Contact forces on a line: energy bounds for AAAABB with masses 1 : 6

Particles on a continuous line, at zero total momentum, have H = Σpᵢ²/2mᵢ − Σgᵢⱼ δ(xᵢ − xⱼ), with ħ = 1, masses m_A = 1 and m_B = 6, and couplings g_AA = 2, g_AB = 1 and g_BB = 2. Like particles are bosons. Bound the bottom E of the spectrum of AAAABB, and test its stability.

Bounds given as decimals are rounded outwards (lower ones down, upper ones up), and decimal values of ε down. Percentages come from the printed numbers.

Pairs. If the kinetic energy is shared out as Σaᵢⱼpᵢⱼ², with pᵢⱼ conjugate to xᵢ − xⱼ, each attractive pair contributes at least −g²/4a. With μ the reduced mass, the naive a = 1/(10μ) drops the pairs' overall motion, and Hall and Post's a = (mᵢ + mⱼ)/(2μΣm) does not. Their optimized version also mixes spectators' momenta into each pᵢⱼ (particles are numbered alphabetically). Percentages are gaps to the best upper bound, relative to its size.
The attractive pairs AA, AB and BB get a = (1/5, 7/60, 1/30) and E ≥ 6 × (−5) + 8 × (−15/7) − 30 = −540/7 (151%), or a = (1/8, 49/192, 1/8) and E ≥ 6 × (−8) + 8 × (−48/49) − 8 = −3128/49 (107%). With p₁₂ = (p₁ − p₂)/2, p₁₅ = (p₁ − p₅)/2 − (7/30)(p₂ + p₃ + p₄) − (11/30)p₆ and p₅₆ = (p₅ − p₆)/2, the shares can be a = (0.34751, 0.14177, 0.14650), rounded down, and E ≥ −38.20 (24%).

Orderings. Cut space into the orderings of the particles, and split each contact's g into shares y and y′ for the two orderings that meet there. In one ordering, give the particles numbers u that step up by y from left to right. Completing the squares |∂ᵢΨ + 2mᵢuᵢΨ|², with Σmu shifted to 0, absorbs those shares and leaves the energy ε = −2[Σmu² − (Σmu)²/Σm], so E ≥ min ε. One choice is y = g/2. Another is Barta's, 2mᵢuᵢ = −∂ᵢ ln ψ for ψ = exp(−Σκᵢⱼ|xᵢ − xⱼ|) with κ = μg, and then ε is ψ's local energy. Mirror images are counted together.
Here κ = 1 (AA), 6/7 (AB) and 6 (BB).
ordering | ε for y = g/2 | 2mu from ψ | its ε
AAAABB | −107/2 | −33/7, −19/7, −5/7, 9/7, −18/7, 66/7 | −1168/49
AAABAB | −59/2 | −33/7, −19/7, −5/7, −30/7, 3, 66/7 | −1396/49
AAABBA | −263/8 | −33/7, −19/7, −5/7, −30/7, 54/7, 33/7 | −1600/49
AABAAB | −40 | −33/7, −19/7, −6, 1, 3, 66/7 | −1480/49
AABABA | −35/2 | −33/7, −19/7, −6, 1, 54/7, 33/7 | −1684/49
AABBAA | −26 | −33/7, −19/7, −6, 6, 19/7, 33/7 | −1744/49
ABAAAB | −131/2 | −33/7, −54/7, −1, 1, 3, 66/7 | −1420/49
ABAABA | −34 | −33/7, −54/7, −1, 1, 54/7, 33/7 | −232/7
BAAAAB | −106 | −66/7, −3, −1, 1, 3, 66/7 | −1216/49
Halving is limited by BAAAAB, where u = (0, 1/2, 3/2, 5/2, 7/2, 4) and E ≥ −2[117 − 32²/16] = −106 (244%). Barta's choice is limited by AABBAA, and gives E ≥ −1744/49 (16%).

Best shares. Maximizing min ε, with y + y′ ≥ g at each contact, is a convex problem, whose solution is rounded here. The last column compares its multipliers with the orderings' probabilities in the best one-term trial state, each rounded so that they add up to 1.
ordering | y | ε | probability
AAAABB | 1, 1, 1, −0.418, 1 | −31.02 | 0.133 / 0.176
AAABAB | 1, 1, 0.262, 1.418, −0.262 | −31.01 | 0.100 / 0.111
AAABBA | 1, 1, 0.135, 1, 1.262 | −31.02 | 0.266 / 0.242
AABAAB | 1, 0.92, 0.738, 1, −0.367 | −31.03 | 0.068 / 0.074
AABABA | 1, 0.81, 0.865, 0.304, 1.367 | −31.03 | 0.176 / 0.160
AABBAA | 1, 0.696, 1, 0.696, 1 | −31.02 | 0.159 / 0.139
ABAAAB | 1.564, 0.08, 1, 1, −0.466 | −31.02 | 0.040 / 0.042
ABAABA | 1.466, 0.19, 1, 0.19, 1.466 | −31.02 | 0.050 / 0.046
BAAAAB | −0.564, 1, 1, 1, −0.564 | −31.03 | 0.008 / 0.010
So E ≥ −31.03, and with six decimals in y, E ≥ −31.02 (0.78%, 0.09 s).

Upper bounds. The state exp(−Σ c × gap between neighbours) is continuous if each rate c depends only on the two groups that the gap separates, and an ordering then has weight Π1/c, as does its mirror image.
Barta's ψ has c = 33/7 (A|AAABB), 66/7 (B|AAAAB), 52/7 (AA|AABB), 87/7 (AB|AAAB), 48/7 (BB|AAAA), 57/7 (AAA|ABB) and 94/7 (AAB|AAB), and the weighted mean of its ε gives E ≤ −30.47. Rates (4.6, 10, 7.5, 13, 8.2, 8.6, 13) give −30.52, and a sum of six such terms gives −30.78 (2.9 s).

Result. The same method bounds the fragments, whose energies are the break-up thresholds. For the whole cluster, −31.02 ≤ E ≤ −30.78. The thresholds obey E(AAABB) ≥ −19.16, E(AAAA) + E(BB) ≥ −16.00, E(AAAAB) ≥ −15.64 and E(AABB) + E(AA) ≥ −12.69, and the rest are no lower than the last, so AAAABB is stable by at least 11.